Weighted cluster bounds for the Hubbard model on the anisotropic triangular lattice at n = 1

Spin-½ electrons move on an infinite two-dimensional lattice. The bond vectors, in the lattice basis, are of two types:
  α (sides): (1,0), (0,1), with t = 1
  β (one diagonal): (1,1), with t = 0.5
Each site has six bonds.

  H = −Σ_bonds t T_ij + Σ_sites U d_i,

with T_ij = Σ_σ (c†_iσ c_jσ + h.c.), n_i = n_i↑ + n_i↓ and d_i = n_i↑ n_i↓. Here U = 3. There is n = 1 electron per site, and e is the ground-state energy per site. How well do clusters of 2 to 8 sites, and stars, bound e from below?

Bounds are rounded outwards (lower ones down, upper ones up), and levels are rounded down unless marked “about”. Unless stated otherwise, gaps and percentages come from the printed numbers.

Single bonds. Sharing each site's terms equally among its bonds writes H as a sum of two-site operators h.
  α, 2 per cell: h = −T_12 + 0.5(d_1 + d_2). Its covalent and even ionic singlets form [[0, −2], [−2, 0.5]]. With N = 0 to 4 electrons the lowest levels are 0, −1, 0.25 − 0.25√65 ≥ −1.7656, −0.5 and 1.
  β, 1 per cell: h = −0.5 T_12 + 0.5(d_1 + d_2). Its covalent and even ionic singlets form [[0, −1], [−1, 0.5]]. The levels are 0, −0.5, 0.25 − 0.25√17 ≥ −0.7808, 0 and 1.
The minima add, so e ≥ 2 × (−1.7656) − 0.7808 = −4.3120.

Stars. Give each site its own terms, with μ = 1.5, and half of each of its bonds. Its neighbours then enter through a single orbital 2, with hopping ½√(Σt²).
  Σt² = 4 × 1² + 2 × 0.5², so h = −√1.125 T_12 + 3 d_1 − 1.5 n_1, with lowest levels 0, −0.75 − 0.75√3 ≥ −2.0491, −3, −0.75 − 0.75√3 ≥ −2.0491 and 0 for N = 0 to 4.
So e ≥ −3.0000 + 1.5 = −1.5000.

Upper bounds come from trial states. Uncorrelated sites, filled at random so as to minimize just the on-site terms, have energy 0. A Hartree–Fock state with no appreciable local spins and about equal densities on all sites gives e ≤ −0.9673. Separate strips holding 5/6 of the bonds, in matrix-product states of bond dimension 50, give e ≤ −0.8666. A gap is the distance from a lower bound to −0.9673, relative to the energy 0.9673 gained over the uncorrelated sites.

Anderson's clusters. Averaging a ground state over the lattice's symmetries keeps its energy and gives equivalent terms equal means. So if a cluster operator h has the same total coefficient, for each type of term, as one cell of H − μ Σ n_i, then e − μ = ⟨h⟩, which is at least the lowest level λ of h over all sectors of particle number and Sᶻ. Each bound has its own best μ, and a cluster's means refer to a mixture of the lowest states of h with the right density. The table gives the lower bound on e when each total is shared equally, and when the shares are optimized. Sites are named by position, so 10 is the site at (1,0).
row | sites | shape | bonds | largest sector | equal weights | optimized | gap | seconds
(a) | 00 01 11 | triangle | 2α 1β | 9 | −2.2960 | −2.1762 | 125% | <0.1
(b) | 00 01 10 11 | two triangles | 4α 1β | 36 | −1.7875 | −1.6366 | 69% | <0.1
(c) | 00 01 02 11 12 | three triangles | 5α 2β | 100 | −1.7639 | −1.6025 | 66% | 0.2
(d) | 00 01 02 10 11 12 | four triangles | 7α 2β | 400 | −1.5971 | −1.5117 | 56% | 0.4
(e) | 00 01 10 11 12 21 | four triangles | 6α 3β | 400 | −1.7978 | −1.5789 | 63% | 0.6
(f) | 00 01 10 11 12 21 22 | six triangles | 8α 4β | 1225 | −1.5688 | −1.4416 | 49% | 1
(g) | 00 01 02 10 11 12 21 22 | seven triangles | 10α 4β | 4900 | −1.4696 | −1.3739 | 42% | 8
With equal weights (e) loses to some smaller cluster. Optimized, (f) with 7 sites beats every equal-weight row.

Number the sites as listed, from 1. Row (a) has bonds α 12 23, β 13. Its optimized weights, at μ = 3.5, round to
  h = −2(T_12 + T_23)/2 − 0.5 T_13 + 3 d_2 − (n_1 + n_3)/2 − 2.5 n_2.
With 0, 1, 2, … electrons the lowest levels are about 0.00, −3.35, −5.676, −5.676, −5.676, −5.35, −4.00. The proved minimum gives e ≥ −5.6762 + 3.5 = −2.1762.

Row (c) has bonds α 12 23 24 35 45, β 14 25. Its optimized weights, at μ = 2.22, round to
  h = −0.11 T_12 − 0.48 T_23 − 0.51 T_24 − 0.41 T_35 − 0.49 T_45 − 0.05 T_14 − 0.45 T_25 + 0.08 d_1 + 1.05 d_2 + 0.53 d_3 + 0.59 d_4 + 0.75 d_5 − 0.01 n_1 − 0.85 n_2 − 0.29 n_3 − 0.4 n_4 − 0.67 n_5.
The levels are about 0.00, −1.83, −3.45, −3.72, −3.815, −3.825, −3.820, −3.65, −3.20, −2.39, −1.44. The proved minimum gives e ≥ −3.8249 + 2.22 = −1.6049. A separate certificate, not shown, has less rounded coefficients, and its own minimum over all particle numbers gives −1.6025.

Row (d) has bonds α 12 14 23 25 36 45 56, β 15 26. Its optimized weights, at μ = 2.22, round to
  h = −0.58(T_12 + T_56)/2 − 0.42(T_14 + T_36)/2 − 0.51(T_23 + T_45)/2 − 0.49 T_25 − 0.5(T_15 + T_26)/2 + 0.86(d_1 + d_6)/2 + 1.77(d_2 + d_5)/2 + 0.37(d_3 + d_4)/2 − 0.56(n_1 + n_6)/2 − 1.32(n_2 + n_5)/2 − 0.34(n_3 + n_4)/2.
The levels are about 0.00, −1.49, −2.77, −3.22, −3.63, −3.708, −3.733, −3.708, −3.63, −3.29, −2.86, −2.26, −1.44. The proved minimum gives e ≥ −3.7334 + 2.22 = −1.5134. A separate certificate with less rounded coefficients gives −1.5117.

Row (f) has bonds α 12 13 24 34 45 46 57 67, β 14 25 36 47. In its certificate, at μ = 2.02, h is the sum over rows of the coefficient times the average of the operators.
operators | equal share | mean at equal shares (uncertified) | optimized coefficient, rounded
T_ij on α bonds, total −2:
  T_12, T_13, T_57, T_67 | 1/2 | 1.04 | −0.52
  T_24, T_34, T_45, T_46 | 1/2 | 0.82 | −1.48
T_ij on β bonds, total −0.5:
  T_14, T_47 | 1/2 | 0.06 | −0.46
  T_25, T_36 | 1/2 | 0.94 | −0.04
d_i, total 3:
  d_1, d_7 | 2/7 | 0.22 | 0.5
  d_2, d_3, d_5, d_6 | 4/7 | 0.17 | 0.82
  d_4 | 1/7 | 0.17 | 1.68
n_i, total −2.02:
  n_1, n_7 | 2/7 | 1.09 | −0.47
  n_2, n_3, n_5, n_6 | 4/7 | 0.97 | −0.52
  n_4 | 1/7 | 0.95 | −1.03
The levels are about 0.00, −1.56, −2.60, −2.95, −3.25, −3.37, −3.459, −3.463, −3.455, −3.421, −3.32, −3.11, −2.88, −2.22, −1.04. The proved minimum gives e ≥ −3.4627 + 2.02 = −1.4427. A separate certificate with less rounded coefficients gives −1.4416. Equal weights let ⟨T_25⟩ exceed ⟨T_14⟩ by 0.88, and the optimum brings both to about 0.58.

Reweighting (f) gains 0.1272, or 21% of its gap at equal weights. By the unrounded bounds of separate runs, reweighting only T_ij gives 57% of that gain, only n_i gives 6% and only d_i gives 3%. Reweighting all but T_ij gives 7%, all but n_i gives 63% and all but d_i gives 72%.

The gap 0.4743 of (f) splits among the terms of H by the difference of their uncertified means:
term | coefficient per site | mean in the bound | in the best trial state | part of the gap
T_ij on α bonds | −2 | 0.8514 | 0.7668 | 0.169
T_ij on β bonds | −0.5 | 0.5815 | 0.3677 | 0.107
d_i | 3 | 0.1840 | 0.2500 | 0.198

Result: −1.3739 ≤ e ≤ −0.9673, a gap of 42%. The lower bound comes from row (g), by a separate certificate that is not shown.